Cutting planes from counting electrons and coupling spins: 5 electrons in 5 orbitals of NF⁺ at 2.00 Å

NF⁺, with its nuclei 2.00 Å apart along z. We keep 5 electrons in 5 atom-centred combinations of ROHF/cc-pVDZ orbitals of the doublet, and freeze the other 10. They are 1 = s(N), 2 = p(N→F), 3 = p(F→N), 4 = px(N), 5 = py(N).

H = Σ h_pq E_pq + ½ Σ (pq|rs)(E_pq E_rs − δ_qr E_ps), where E_pq = a_p†a_q + b_p†b_q, and a and b annihilate up and down electrons. Our bounds are for this finite model, defined by these rounded integrals, with h_pq = h_qp, (pq|rs) = (qp|rs) = (rs|pq) and all others zero. All energies are in millihartree.
h11 = −3743, h22 = −3336, h33 = −2157, h44 = −3349, h55 = −3275, h12 = −135, h13 = −56, h23 = −79
(11|11) = 735, (11|22) = 685, (11|33) = 262, (11|44) = 721, (11|55) = 697, (22|22) = 750, (22|33) = 318, (22|44) = 680, (22|55) = 657, (33|33) = 920, (33|44) = 273, (33|55) = 272, (44|44) = 781, (44|55) = 677, (55|55) = 728
(12|12) = 128, (13|13) = 1, (14|14) = 145, (15|15) = 140, (23|23) = 6, (24|24) = 42, (25|25) = 40, (35|35) = 1, (45|45) = 38
(11|12) = −39, (11|13) = 5, (11|23) = −10, (22|12) = 45, (22|13) = 4, (22|23) = −2, (33|12) = 51, (33|13) = −18, (33|23) = −15, (44|12) = 9, (44|13) = 2, (44|23) = −8, (55|12) = 7, (55|13) = 2, (55|23) = −7
(12|13) = −5, (12|23) = 8, (13|23) = 2, (14|24) = 18, (14|34) = −1, (15|25) = 16, (15|35) = −1, (24|34) = −1, (25|35) = −1

How far can a lower bound on the energy E of the lowest doublet be raised by linear inequalities that can be derived by hand, with no new matrix conditions? The variational 2-RDM (two-electron reduced density matrix) lower bound, or bootstrap, is a semidefinite program. Its unknowns are the one- and two-body moments (expectation values), and it minimizes ⟨H⟩ under conditions that the true state meets. The moments that it finds, the minimizer, need not be those of any state. They can be taken real, and averaged over spin rotations and the changes of orbitals' signs that leave H unchanged. For an open shell, averaging over rotations makes the program smaller but the bound weaker. We start with the sum rules ⟨N⟩ = 5, ⟨E_pq N⟩ = 5⟨E_pq⟩ and ⟨S²⟩ = ¾, and with ⟨O†O⟩ ≥ 0 for every O that removes two electrons (the P condition), adds two (Q) or moves one (G). At each step we try several further conditions, and keep the cheapest that gains at least three quarters as much as the best.

For orbital 1, say, α1 = a1†a1, β1 = b1†b1, α1′ = 1 − α1, n1 = E11, q1 = n1 − 1, S1 is its spin, and z1 and s1 project on zero and single occupation. A configuration lists the number of electrons in each orbital. The upper bound comes from a trial state, here the lowest doublet eigenvector, at −11394.678. Its main configurations, with their weights rounded down, are 21110 86.2%, 22010 7.4%, 20210 3.4%, 01112 1.6%, 12110 0.90%, 02012 0.13%. Numbers are computed in floating point unless they are called proved. Proved bounds are rounded outwards. Unproved energies and gains can be off by 1 in their last digit, as we round them so that they add up. Working uses the printed numbers, an expectation value given without working uses the unrounded moments, and a 0 may be a small number rounded.

Step 1. P, Q and G give −11411.339, which leaves a gap of 16.661. We show a few of the moments, rounded, in units of 10⁻³. We mostly pick ones that differ a lot from the trial state's, or that a test below depends on.
moment | meaning | trial state | minimizer
n5 | electrons in py(N) | 37 | 321
q4 | excess electrons in px(N) | 0 | −171
s4 | px(N) singly occupied | 1000 | 825
S1·S4 | spin correlation of s(N) and px(N) | 2 | 23
S3·S4 | spin correlation of p(F→N) and px(N) | −249 | −294
S3·S5 | spin correlation of p(F→N) and py(N) | 0 | −90
E41² | a pair from s(N) to px(N) | 0 | −82
Against the trial state, the minimizer changes the terms of H that move no electrons by +4.16. Among the others, it saves most on moving a pair from s(N) to px(N) (−11.84), then an electron from s(N) to p(N→F) (−5.32), then a pair from s(N) to p(N→F) (−3.97).

To find the numbered tests, we scan thousands of simple inequalities at the minimizer, and pick a few that it breaks, favouring short ones with a large estimated gain.

(1) While p(F→N) holds one electron, the other orbitals have spin 0 or 1, to make ½ in all. Then S3·S = ½(S² + S3² − (S − S3)²) is ¾ or −¼. So S3·S ≥ −¼ s3.
⟨S3·S⟩ = ⟨¾ s3 + S1·S3 + S2·S3 + S3·S4 + S3·S5⟩ = ¾(898) + (−19) + (−601) + (−294) + (−90) = −330.5
⟨¼ s3 + S3·S⟩ = ¼(898) + (−330.5) = −106, which is impossible. The trial state gives 47. Mixing in 106/153 ≈ 69% of the trial state would repair it, so alone it can close at most that much of the gap.

(2) Let F be the part of H on s(N), px(N) and py(N), with the mean field of electrons outside (1 in orbital 2, 1 in orbital 3), which makes h11 = −2860.5, h44 = −2417, h55 = −2366.5, h14 = 0, h15 = 0 and h45 = 0.
Diagonalizing it for each number of electrons and spin that can occur there, and rounding down to eighths, shows that F is at least: (0, 0) 0, (1, ½) −2860.5, (2, 0) −5025.375, (2, 1) −4701.5, (3, ½) −6125.25, (3, 3/2) −5872, (4, 0) −6510.375, (4, 1) −6579.5, (5, ½) −6287, (6, 0) −5310.
With X = n1 + n4 + n5 − 3 and T = S1 + S4 + S5, it follows that F ≥ L = −6188.5 − 861 X + 302 X² + 84 T². This is a subsystem constraint.
As plain numbers, the minimizer has ⟨F⟩ = −6137.1, ⟨X⟩ = 0.0457, ⟨X²⟩ = 0.0553 and ⟨T²⟩ = 0.9768, so ⟨F − L⟩ = −6137.1 + 6188.5 + 861(0.0457) − 302(0.0553) − 84(0.9768) ≈ −8, which is impossible. The trial state gives 2.57. So alone it can close at most 8/10.57 ≈ 76% of the gap.

(3) The spin of px(N) can couple to s(N) only while that holds one electron, and S1·S4 is −¾ in a singlet and ¼ in a triplet. So S1·S4 ≤ ¼ s1.
⟨¼ s1 − S1·S4⟩ = ¼(22) − 23 = −17.5, which is impossible. The trial state gives 0.8.

A condition's cost is its number of Lagrange multipliers: one for an equation or inequality, and r(r + 1)/2 for each spin block with r rows, which makes 1000 for P, Q and G. Its gain is the rise in the bound when we add it and solve again.
condition | cost | gain
(1) alone | 1 | 4.015
(2) alone | 1 | 1.315
(3) alone | 1 | 1.768
(1) for every choice of orbitals | 5 | 4.015
(3) for every choice of orbitals | 20 | 2.647
We keep (1) alone, and the gap falls to 12.646.

Step 2.
moment | meaning | trial state | minimizer
n5 | electrons in py(N) | 37 | 171
s4 | px(N) singly occupied | 1000 | 933
S1·S4 | spin correlation of s(N) and px(N) | 2 | 15
S2·S3 | spin correlation of p(N→F) and p(F→N) | −586 | −626
E41² | a pair from s(N) to px(N) | 0 | −27

(4) While s(N) holds one electron, the other orbitals have spin 0 or 1, to make ½ in all. Then S1·S = ½(S² + S1² − (S − S1)²) is ¾ or −¼. So S1·S ≤ ¾ s1.
⟨S1·S⟩ = ⟨¾ s1 + S1·S2 + S1·S3 + S1·S4 + S1·S5⟩ = ¾(16) + 8 + (−11) + 15 + 5 = 29
⟨¾ s1 − S1·S⟩ = ¾(16) − 29 = −17, which is impossible. The trial state gives 4.6. So alone it can close at most 17/21.6 ≈ 79% of the gap.

(5) W = S1·S3 − 3 S1·S4 vanishes unless s(N) has an unpaired electron. If only orbital 3 has one too, W ≥ −¾, and if only 4 has, W ≥ −¾. If both have, W is −½ in the quartet and ½ ± ½√13 in the doublets. So, rounding down, W ≥ −(11/8) s1.
⟨(11/8) s1 + S1·S3 − 3 S1·S4⟩ = (11/8)(16) + (−11) − 3(15) = −34, which is impossible. The trial state gives 2.8.

(6) X = α2 + α3 + α4 − β2 − β3 takes integer values, so X(X − 1) ≥ 0.
⟨½X(X − 1)⟩ = ⟨β2 + β3 − α2β2 + α2α3 − β2α3 − α2β3 + β2β3 + α2α4 − β2α4 − α3β3 + α3α4 − β3α4⟩ = 502 + 481 − 84 + 5 − 422 − 422 + 5 + 281 − 188 − 36 + 143 − 307 = −42, which is impossible. The trial state gives 51. So alone it can close at most 42/93 ≈ 45% of the gap.

A triangle inequality says that the probabilities of an occupation pattern on three spin orbitals and of its opposite have a nonnegative sum.
condition | cost | gain
(4) alone | 1 | 0.874
(5) alone | 1 | 0.727
(6) alone | 1 | 0.151
(3) alone | 1 | 0.813
(4) for every choice of orbitals | 5 | 0.899
(3) for every choice of orbitals | 20 | 0.958
(6) for every choice of orbitals | 30 | 0.151
(5) for every choice of orbitals | 60 | 0.741
all triangle inequalities | 240 | 0.304
We keep (4) alone, and the gap falls to 11.772.

Step 3. The unit is now 10⁻⁴.
moment | meaning | trial state | minimizer
n5 | electrons in py(N) | 366 | 1436
q2 | excess electrons in p(N→F) | 501 | −24
z1 | s(N) empty | 185 | 260
S2·S3 | spin correlation of p(N→F) and p(F→N) | −5864 | −6214
E21 | an electron from s(N) to p(N→F) | 814 | 924

(7) W = 5 S2·S3 − 3 S2·S4 vanishes unless p(N→F) has an unpaired electron. If only orbital 3 has one too, W ≥ −15/4, and if only 4 has, W ≥ −¾. If both have, W is ½ in the quartet and −4 or 3 in the doublets. So W ≥ −4 s2.
⟨4 s2 + 5 S2·S3 − 3 S2·S4⟩ = 4(8410) + 5(−6214) − 3(1533) = −2029, which is impossible. The trial state gives 659. So alone it can close at most 2029/2688 ≈ 75% of the gap.

(8) X = β1′ + α3 − α1′ takes integer values, so X(X − 1) ≥ 0.
⟨½X(X − 1)⟩ = ⟨α1′ − α1′β1′ − α1′α3 + β1′α3⟩ = 344 − 260 − 231 + 130 = −17, which is impossible. The trial state gives 11.7. So alone it can close at most 17/28.7 ≈ 59% of the gap.

condition | cost | gain
(7) alone | 1 | 0.655
(8) alone | 1 | 0.054
(3) alone | 1 | 0.294
(8) for every choice of orbitals | 20 | 0.054
(3) for every choice of orbitals | 20 | 0.294
(7) for every choice of orbitals | 60 | 0.809
all triangle inequalities | 240 | 0.124
We keep (7) alone, and the gap falls to 11.117.

Step 4.
moment | meaning | trial state | minimizer
n5 | electrons in py(N) | 366 | 3093
s4 | px(N) singly occupied | 10000 | 8044
z1 | s(N) empty | 185 | 273
S1·S5 | spin correlation of s(N) and py(N) | 0 | 65
E41² | a pair from s(N) to px(N) | 0 | −699
Against the trial state, the minimizer changes the terms of H that move no electrons by +8.24. Among the others, it saves most on moving a pair from s(N) to px(N) (−10.13), then an electron from s(N) to p(N→F) (−7.56).

(9) W = S1·S3 − S1·S5 vanishes unless s(N) has an unpaired electron. If only orbital 3 has one too, W ≥ −¾, and if only 5 has, W ≥ −¼. If both have, W is 0 in the quartet and ±½√3 in the doublets. So, rounding down, W ≥ −⅞ s1.
⟨⅞ s1 + S1·S3 − S1·S5⟩ = ⅞(174) + (−147) − 65 ≈ −60, which is impossible. The trial state gives 30. So alone it can close at most 60/90 ≈ 67% of the gap.

(10) The spin of py(N) can couple to s(N) only while that holds one electron. So S1·S5 ≤ ¼ s1.
⟨¼ s1 − S1·S5⟩ = ¼(174) − 65 = −21.5, which is impossible. The trial state gives 25. So alone it can close at most 21.5/46.5 ≈ 46% of the gap.

condition | cost | gain
(9) alone | 1 | 0.172
(10) alone | 1 | 0.063
(3) alone | 1 | 0.056
(10) for every choice of orbitals | 20 | 0.230
(3) for every choice of orbitals | 20 | 0.230
(9) for every choice of orbitals | 60 | 0.212
We keep (10) for every choice of orbitals, and the gap falls to 10.887.

One more scan finds no promising inequality that differs much from the earlier tests, so we stop.

Erdahl's T1 condition is ⟨O†O + OO†⟩ ≥ 0 for any sum O of products of three annihilators. The three-body terms cancel. T2 is like T1, but for products of a creator followed by two annihilators. T2′ extends T2 by letting each of its two squares add its own single annihilators, on any of the same orbitals, to O.
These four additions cost 23, and close 35% of the gap. Leaving out each addition in turn would lose 2.362, 0.194, 0.591 and 0.230. For comparison, P, Q and G would leave 11.341 with all of T1 at a cost of 875, or 0.307 with all of T2′ at a cost of 10455. On top of all of T2′, our inequalities would add next to nothing.

For the member of the multiplet with Sz = S, which S₊ annihilates, instead of the average over rotations, P, Q and G alone would cost 2795 and leave an energy gap of 4.982.

For the conditions that we kept, the Lagrange multipliers write H as a constant plus terms with nonnegative expectation values (a sum-of-squares certificate, too long to print). Rounding them and the trial state, checking in exact arithmetic and rounding the result outwards proves −11405.566 ≤ E ≤ −11394.678.
Evaluating the certificate in the trial state shows where the remaining gap is, rounded so as to add up: 1.479 in P, 1.516 in Q, 4.767 in G, 2.112 in (1), 0.304 in (4), 0.410 in (7) and 0.299 in (10) for every choice of orbitals.